Closing an energy window from both sides: 8 electrons in 7 orbitals of SiF⁺ at 2.80 Å

SiF⁺, with its nuclei 2.80 Å apart along z. We keep 8 electrons in 7 atom-centred combinations of RHF/cc-pVDZ orbitals, and freeze the other 14. They are 1 = p(Si→F), 2 = p(F→Si), 3 = px(F), 4 = py(F), 5 = s(Si), 6 = px(Si), 7 = py(Si).

H = Σ h_pq E_pq + ½ Σ (pq|rs)(E_pq E_rs − δ_qr E_ps), where E_pq = a_p†a_q + b_p†b_q, and a and b annihilate up and down electrons. Our bounds are for this finite model, defined by these rounded integrals, with h_pq = h_qp, (pq|rs) = (qp|rs) = (rs|pq) and all others zero. All energies are in millihartree.
h11 = −2384, h22 = −4763, h33 = −4754, h44 = −4754, h55 = −2522, h66 = −2164, h77 = −2164, h12 = −7, h15 = −245, h25 = 16, h36 = 14, h47 = 14
(11|11) = 385, (11|22) = 236, (11|33) = 219, (11|44) = 219, (11|55) = 381, (11|66) = 334, (11|77) = 334, (22|22) = 881, (22|33) = 799, (22|44) = 799, (22|55) = 188, (22|66) = 186, (22|77) = 186, (33|33) = 899, (33|44) = 810, (33|55) = 176, (33|66) = 177, (33|77) = 177, (44|44) = 899, (44|55) = 176, (44|66) = 177, (44|77) = 177, (55|55) = 446, (55|66) = 386, (55|77) = 386, (66|66) = 375, (66|77) = 333, (77|77) = 375
(12|12) = 5, (13|13) = 1, (14|14) = 1, (15|15) = 75, (16|16) = 22, (17|17) = 22, (23|23) = 46, (24|24) = 46, (25|25) = 1, (34|34) = 45, (56|56) = 82, (57|57) = 82, (67|67) = 21
(11|12) = 5, (11|15) = 25, (11|25) = 1, (22|12) = −12, (22|15) = 44, (22|25) = −7, (22|36) = −5, (22|47) = −5, (33|12) = −13, (33|15) = 39, (33|25) = −7, (33|36) = −6, (33|47) = −5, (44|12) = −13, (44|15) = 39, (44|25) = −7, (44|36) = −5, (44|47) = −6, (55|12) = −3, (55|15) = −15, (55|25) = −1, (55|36) = −2, (55|47) = −2, (66|15) = 5, (66|25) = −2, (66|36) = −1, (66|47) = −1, (77|15) = 5, (77|25) = −2, (77|36) = −1, (77|47) = −1
(12|15) = 8, (12|25) = 1, (12|36) = 1, (12|47) = 1, (13|16) = 1, (13|23) = −1, (13|56) = 2, (14|17) = 1, (14|24) = −1, (14|57) = 2, (15|25) = −3, (15|36) = 2, (15|47) = 2, (16|23) = 2, (16|26) = −1, (16|35) = 1, (16|56) = 7, (17|24) = 2, (17|27) = −1, (17|45) = 1, (17|57) = 7, (23|56) = 2, (24|57) = 2, (26|56) = −2, (27|57) = −2, (35|56) = −1, (45|57) = −1

We want a narrow window on the energy E of the lowest singlet. Is the lower bound or the trial state more at fault? The variational 2-RDM (two-electron reduced density matrix) lower bound, or bootstrap, is a semidefinite program. Its unknowns are the one- and two-body moments (expectation values), and it minimizes ⟨H⟩ under conditions that the true state meets. The moments that it finds, the minimizer, need not be those of any state. They can be taken real, and averaged over spin rotations and the changes of orbitals' signs that leave H unchanged. We start with the sum rules ⟨N⟩ = 8, ⟨E_pq N⟩ = 8⟨E_pq⟩ and ⟨S²⟩ = 0, and with ⟨O†O⟩ ≥ 0 for every O that removes two electrons (the P condition), adds two (Q) or moves one (G). At each step we try further conditions, going on to larger ones, up to a limit, if none gains much. We shortlist them by their results, and from that list keep the cheapest that gains at least nine tenths as much as the best. We then try some larger trial states, and take the smallest that would gain more than that condition did. As if full CI were out of reach, we allow at most 416 coefficients.

For orbital 1, say, α1 = a1†a1, β1 = b1†b1, α1′ = 1 − α1, n1 = E11, m1 = 2 − n1, q1 = n1 − 1, S1 is its spin, and z1 and s1 project on zero and single occupation. A configuration lists the number of electrons in each orbital. The upper bound comes from a cheap configuration-interaction (CI) trial state, here CI with a fixed number of electrons in each group of orbitals (2 in {1,2}, 2 in {3,6}, 2 in {4,7}, 2 in {5}), at −19185.210. Its main configurations, with their weights rounded down, are 1122200 63.2%, 0222200 15.1%, 0212210 9.8%, 0221201 9.8%, 2022200 0.80%, 1112210 0.45%. We pair the orbitals whose charges are most anticorrelated in the minimizer, and later add configurations in order of their gains in perturbation theory. Numbers are computed in floating point unless they are called proved. Proved bounds are rounded outwards. Unproved energies and gains can be off by 1 in their last digit, as we round them so that they add up. Working uses the printed numbers, an expectation value given without working uses the unrounded moments, and a 0 may be a small number rounded.

Step 1. P, Q and G give −19215.930, which leaves a gap of 30.720. We show a few of the moments, rounded, in units of 10⁻⁴. We mostly pick ones that differ a lot from the trial state's, or that a test below depends on.
moment | meaning | trial state | minimizer
m5 | holes in s(Si) | 0 | 950
n6 | electrons in px(Si) | 1038 | 2044
q1 | excess electrons in p(Si→F) | −3419 | −4330
z5 | s(Si) empty | 0 | 418
q1q2 | excess electrons in p(Si→F) times excess electrons in p(F→Si) | −3580 | −4507
S5·S6 | spin correlation of s(Si) and px(Si) | 0 | 55
E65² | a pair from s(Si) to px(Si) | 0 | −2390
Against the trial state, the minimizer changes the terms of H that move no electrons by +22.74. Among the others, it saves most on moving a pair from s(Si) to px(Si) (−19.60), then a pair from s(Si) to py(Si) (−19.60), then an electron from s(Si) to p(Si→F) (−10.22).

Erdahl's T1 condition is ⟨O†O + OO†⟩ ≥ 0 for any sum O of products of three annihilators. The three-body terms cancel. T2 is like T1, but for products of a creator followed by two annihilators. The negative eigenvalues of the whole T1 matrix, over spin orbitals, add up to −2879 in those units, with most weight on products of the orbitals 125 (16%), 567 (12%), 156 (7%) and 157 (7%). Those of T2 add up to −15665, led by 5†15 (4%), 5†25 (3%), 3†25 (3%) and 4†25 (3%).

To find the numbered tests, we scan thousands of simple inequalities at the minimizer, and pick a few that it breaks, favouring short ones with a large estimated gain.

(1) X = α1 + α2 − α5′ takes integer values, so X(X − 1) ≥ 0.
⟨½X(X − 1)⟩ = ⟨α5′ + α1α2 − α1α5′ − α2α5′⟩ = 475 + 126 − 237 − 424 = −60, which is impossible. The trial state gives 0.4.

(2) The spin of px(Si) can couple to s(Si) only while that holds one electron, and S5·S6 is −¾ in a singlet and ¼ in a triplet. So S5·S6 ≤ ¼ s5.
⟨¼ s5 − S5·S6⟩ = ¼(114) − 55 = −26.5, which is impossible. The trial state gives 0.

T2′ extends T2 by letting each of its two squares add its own single annihilators, on any of the same orbitals, to O. Three sets in braces give the orbitals for each of O's three factors. Doublet or quartet limits O to that spin. We can ask that a few orbitals have a positive reduced density matrix, with only the electron numbers and spins that the other orbitals can complete. Its higher moments are new unknowns, shared with any other condition on those orbitals.
A condition's cost is its number of Lagrange multipliers: one for an equation or inequality, and r(r + 1)/2 for each spin block with r rows, which makes 3724 for P, Q and G. Its least eigenvalue is that of its matrix at the current minimizer, in the moments' units, with a row for each distinct product of operators. Its gain is the rise in the bound when we add it and solve again. A density matrix has a row for each allowed state. Higher moments are chosen to make the least eigenvalue as large as possible, even where kept conditions share them.
To search for good orbitals for a type of condition, we estimate the gains of many choices, solve with up to three of the most promising, and list the best. Other candidates may just take the orbitals of a numbered test. In all we solve with 9 conditions, and list 7.
condition | cost | least eigenvalue | gain
(2) alone | 1 | – | 0.012
(1) alone | 1 | – | 0.015
(2) for every choice of orbitals | 42 | – | 0.072
T1 on {5}{1,7}{2,6} | 46 | −60 | 0.030
quartet T2 on {1,5}†{1,4,5}{2,4,5} | 78 | −150 | 1.002
density matrix of {1,2,5} | 105 | −17 | 1.381
T2′ on {1,2,5}†{5}{1,2} | 192 | −100 | 0.939
We keep the density matrix of {1,2,5}, and the gap falls to 29.339.

We can also lower the upper bound. The trial state has 37 coefficients, one for each spin-adapted configuration, and we try some with more.
trial state | coefficients | fall in energy
the same CI with 1122020, 1122002 and 2122100 added | 40 | 15.178
CISD (up to two electrons moved from 1122200) | 145 | 17.649
CI with at most two singly occupied orbitals | 245 | 19.480
CISDT (up to three electrons moved from 1122200) | 345 | 22.758
We move to the same CI with 1122020, 1122002 and 2122100 added, at −19200.388, and the gap falls to 14.161.

Step 2.
moment | meaning | trial state | minimizer
q2 | excess electrons in p(F→Si) | 2127 | 4560
s2 | p(F→Si) singly occupied | 7701 | 5318
z5 | s(Si) empty | 203 | 382
S5·S6 | spin correlation of s(Si) and px(Si) | 0 | 84
E15² | a pair from s(Si) to p(Si→F) | 0 | −1089

The negative eigenvalues of T1 add up to −2875, led by 256 (10%), 257 (10%), 567 (9%) and 125 (5%). Those of T2 add up to −15409, led by 5†56 (3%), 5†57 (3%), 3†25 (3%) and 4†25 (3%).

(3) W = S4·S5 − 2 S5·S6 vanishes unless s(Si) has an unpaired electron. If only orbital 4 has one too, W ≥ −¾, and if only 6 has, W ≥ −½. If both have, W is −¼ in the quartet and ¼ ± ½√7 in the doublets. So, rounding down, W ≥ −(9/8) s5.
⟨(9/8) s5 + S4·S5 − 2 S5·S6⟩ = (9/8)(127) + (−87) − 2(84) ≈ −112, which is impossible. The trial state gives 59. Mixing in 112/171 ≈ 65% of the trial state would repair it, so alone it can close at most that much of the gap.

(4) The spin of s(Si) can't pair fully with p(Si→F), px(F) and py(F) at once. They have spin j ≤ 3/2, and its product with a spin ½ is at least −(j + 1)/2. So S5·(S1 + S3 + S4) ≥ −(5/4) s5.
⟨(5/4) s5 + S1·S5 + S3·S5 + S4·S5⟩ = (5/4)(127) + (−70) + (−87) + (−87) ≈ −85, which is impossible. The trial state gives 66. So alone it can close at most 85/151 ≈ 56% of the gap.

We solve with 8 conditions, and list 7.
condition | cost | least eigenvalue | gain
(4) alone | 1 | – | 0.221
(3) alone | 1 | – | 0.102
quartet T2 on {1,5}†{1,4,5}{2,4,5} | 78 | −32 | 0.085
T1 on {1,5}{3,6}{4,7} | 172 | −137 | 0.786
(3) for every choice of orbitals | 210 | – | 0.288
density matrices of {1,5,6}, {1,5,7} and {5,6,7} | 315 | −9.3 | 1.206
T2 on {1,5}†{6,7}{1,2,5} | 378 | −101 | 1.239
We keep the density matrices of {1,5,6}, {1,5,7} and {5,6,7}, and the gap falls to 12.955.

trial state | coefficients | fall in energy
the same CI with 0222020, 0222002, 2222000, 1222100, 0221021, 0212012, 1212110 and 1221101 added | 50 | 7.561
multireference CISD (up to two electrons moved from 1122200, 0222200 or 0212210) | 215 | 7.806
CI with at most two singly occupied orbitals | 245 | 4.302
CISDT (up to three electrons moved from 1122200) | 345 | 7.580
We move to the same CI with 0222020, 0222002, 2222000, 1222100, 0221021, 0212012, 1212110 and 1221101 added, at −19207.949, and the gap falls to 5.394.

Step 3.
moment | meaning | trial state | minimizer
q2 | excess electrons in p(F→Si) | 3326 | 4290
m3n6 | holes in px(F) times electrons in px(Si) | 977 | 1641
S1·S2 | spin correlation of p(Si→F) and p(F→Si) | −4868 | −4148
S3·S6 | spin correlation of px(F) and px(Si) | −732 | −1050
E15² | a pair from s(Si) to p(Si→F) | −244 | −1000
Against the trial state, the minimizer changes the terms of H that move no electrons by +3.48. Among the others, it saves most on moving a pair from s(Si) to p(Si→F) (−5.67).

The negative eigenvalues of T1 add up to −2090, led by 256 (10%), 257 (10%), 567 (8%) and 125 (6%). Those of T2 add up to −12394, led by 5†36 (3%), 5†47 (3%), 3†25 (3%) and 4†25 (3%).

(5) X = α3′ + α4′ + β6 − α6 takes integer values, so X(X − 1) ≥ 0.
⟨½X(X − 1)⟩ = ⟨α6 + α3′α4′ − α3′α6 + α3′β6 − α4′α6 + α4′β6 − α6β6⟩ = 877 + 0 − 760 + 60 − 43 + 21 − 173 = −18, which is impossible. The trial state gives 0.8.

(6) This tests the amplitude for moving a pair from s(Si) to px(Si) with the T1 operators u = a3a6b6 and v = a3a5b5, writing (u,v) for ⟨u†v + vu†⟩.
(u,u) = ⟨α3α6β6 + α3′α6′β6′⟩ = ⟨α3′ − α3′α6 − α3′β6 + α6β6⟩ = 765 − 760 − 60 + 173 = 118
(v,v) = ⟨α3α5β5 + α3′α5′β5′⟩ = ⟨1 − α3′ − α5′ − β5′ + α3′α5′ + α3′β5′ + α5′β5′⟩ = 10000 − 765 − 420 − 420 + 107 + 114 + 364 = 8980
(u,v) = ⟨a6†b6†b5a5⟩ = −1137
For O = 8u + v, (O,O) = 64(118) + 8980 + 16(−1137) = −1660, which is impossible. The trial state gives 596. So alone it can close at most 1660/2256 ≈ 74% of the gap.

Braces limit O to some orbitals.
We solve with 26 conditions, and list 9. From a long list like this one we also drop some at random, but never the best of all.
condition | cost | least eigenvalue | gain
(6) alone | 1 | – | 0.001
(5) alone | 1 | – | 0.004
T1 on {3,4,5}{5,6,7}{5,6,7} | 328 | −47 | 0.142
T2 on {1,5}†{6,7}{1,2,5} | 378 | −2.5 | 0.033
density matrices of {1,3,6}, {3,5,6}, {3,6,7} and {4,5,7} | 420 | −6.6 | 0.441
T1 on {1,5,6,7}{1,5,6,7}{2,3,4,5,6,7} | 2599 | −111 | 0.587
T2′ on {1,5,6,7} | 2928 | −16 | 0.722
quartet T2 on {1,2,3,4,5,6,7}†{1,4,5,6,7}{3,4,5,6,7} | 5565 | −102 | 0.877
T2′ on {5,6,7}†{1,5,6,7}{1,3,4,6,7} | 6468 | −50 | 0.769
The last addition has cut the gain of T2 on {1,5}†{6,7}{1,2,5} from 1.239 to 0.033. We keep quartet T2 on {1,2,3,4,5,6,7}†{1,4,5,6,7}{3,4,5,6,7}, and the gap falls to 4.517.

trial state | coefficients | fall in energy
the same CI with 2212010, 2221001, 2022020 and 2022002 added | 54 | 1.874
multireference CISD (up to two electrons moved from 1122200 or 0222200) | 166 | −1.507
multireference CISD (up to two electrons moved from 1122200, 0222200 or 0212210) | 215 | 0.245
CISDT (up to three electrons moved from 1122200) | 345 | 0.019
We move to the same CI with 2212010, 2221001, 2022020 and 2022002 added, at −19209.823, and the gap falls to 2.643.

Step 4.
moment | meaning | trial state | minimizer
m5 | holes in s(Si) | 676 | 813
S3·S7 | spin correlation of px(F) and py(Si) | 0 | −49
S4·S6 | spin correlation of py(F) and px(Si) | 0 | −49
E65² | a pair from s(Si) to px(Si) | −2041 | −2243
E75² | a pair from s(Si) to py(Si) | −2041 | −2243

The negative eigenvalues of T1 add up to −479, led by 125 (15%), 112 (10%), 366 (7%) and 477 (7%). Those of T2 add up to −3092, led by 1†56 (3%), 1†57 (3%), 3†25 (3%) and 4†25 (3%).

We solve with 8 conditions, and list 5.
condition | cost | least eigenvalue | gain
T2 on {1,2,5}†{1,5}{3,4,6,7} | 1476 | −23 | 0.107
density matrices of {1,3,5,6} and {1,5,6,7} | 1804 | −0.92 | 1.353
T2′ on {1,2,4,5,7}†{5,7}{2,4,5} | 2470 | −33 | 0.044
T1 on {1,2,5}{1,6,7}{1,3,4,5,6,7} | 2629 | −67 | 0.126
T2′ on {5,6,7}†{1,5,6,7}{1,3,4,6,7} | 6468 | −13 | 0.121
We keep the density matrices of {1,3,5,6} and {1,5,6,7}, and the gap falls to 1.290.

trial state | coefficients | fall in energy
the same CI with 1121021, 1112012, 2220200 and 2202200 added | 60 | 0.264
the same CI with 1121021, 1112012, 2220200, 2202200, 2112110, 2121101, 1211111 and 2211011 added | 71 | 0.324
The condition gained more, so the trial state stays.

Step 5.
moment | meaning | trial state | minimizer
m4 | holes in py(F) | 1329 | 1467
S1·S2 | spin correlation of p(Si→F) and p(F→Si) | −4417 | −4286
S4·S6 | spin correlation of py(F) and px(Si) | 0 | −27
E15 | an electron from s(Si) to p(Si→F) | 859 | 896
E15² | a pair from s(Si) to p(Si→F) | −753 | −818
Against the trial state, the minimizer changes the terms of H that move no electrons by +0.89. Among the others, it saves most on moving an electron from s(Si) to p(Si→F) (−0.53), then a pair from s(Si) to p(Si→F) (−0.49), then an electron from py(F) to py(Si) (−0.32).

The negative eigenvalues of T1 add up to −266, led by 125 (16%), 112 (11%), 366 (10%) and 477 (7%). Those of T2 add up to −1764, led by 5†47 (4%), 5†25 (3%), 5†57 (3%) and 1†56 (3%).

We solve with 9 conditions, and list 7.
condition | cost | least eigenvalue | gain
density matrices of {1,2,3}, {1,2,4}, {1,2,6} and {1,2,7} | 420 | 0 | 0.004
density matrix of {1,4,5,7} | 902 | −0.39 | 0.173
T1 on {1,2,5}{1,6,7}{1,3,4,5,6,7} | 2629 | −40 | 0.066
T2 on {1,2,4,5,7}†{1,2,5}{4,5,7} | 4475 | −33 | 0.102
all of T1 | 6958 | −45 | 0.154
T2′ on {1,2,3,5,6} | 10455 | −58 | 0.098
T2 on {1,2,4,5,6,7}†{1,5,6,7}{2,4,5,6,7} | 20961 | −52 | 0.290
We keep T2 on {1,2,4,5,6,7}†{1,5,6,7}{2,4,5,6,7}, and the gap falls to 1.000.

trial state | coefficients | fall in energy
the same CI with 1121021, 1112012, 2220200 and 2202200 added | 60 | 0.264
the same CI with 1121021, 1112012, 2220200, 2202200, 2112110, 2121101, 1211111 and 2211011 added | 71 | 0.324
We move to the same CI with 1121021, 1112012, 2220200, 2202200, 2112110, 2121101, 1211111 and 2211011 added, at −19210.147, and the gap falls to 0.676.

We stop here, at our limit of five steps.

These five additions cost 28750. Leaving out each addition in turn would lose 0.125, 0.000, 0.016, 1.097 and 0.290. So the density matrices of {1,5,6}, {1,5,7} and {5,6,7} could now be dropped. For comparison, with the last trial state, P, Q and G would leave 4.179 with all of T1 at a cost of 6958, or 0.168 with all of T2′ at a cost of 74781.

For the conditions that we kept, the Lagrange multipliers write H as a constant plus terms with nonnegative expectation values (a sum-of-squares certificate, too long to print). Rounding them and the trial state, checking in exact arithmetic and rounding the result outwards proves −19210.823 ≤ E ≤ −19210.146.
Evaluating the certificate in the trial state shows where the remaining gap is, rounded so as to add up: 0.003 in P, 0.112 in Q, 0.235 in G, 0.047 in the density matrix of {1,2,5}, 0.003 in the density matrices of {1,5,6}, {1,5,7} and {5,6,7}, 0.022 in quartet T2 on {1,2,3,4,5,6,7}†{1,4,5,6,7}{3,4,5,6,7}, 0.097 in the density matrices of {1,3,5,6} and {1,5,6,7} and 0.157 in T2 on {1,2,4,5,6,7}†{1,5,6,7}{2,4,5,6,7}. Full CI, which is affordable here, gives −19210.174, so 0.027 of the gap is the trial state's own error.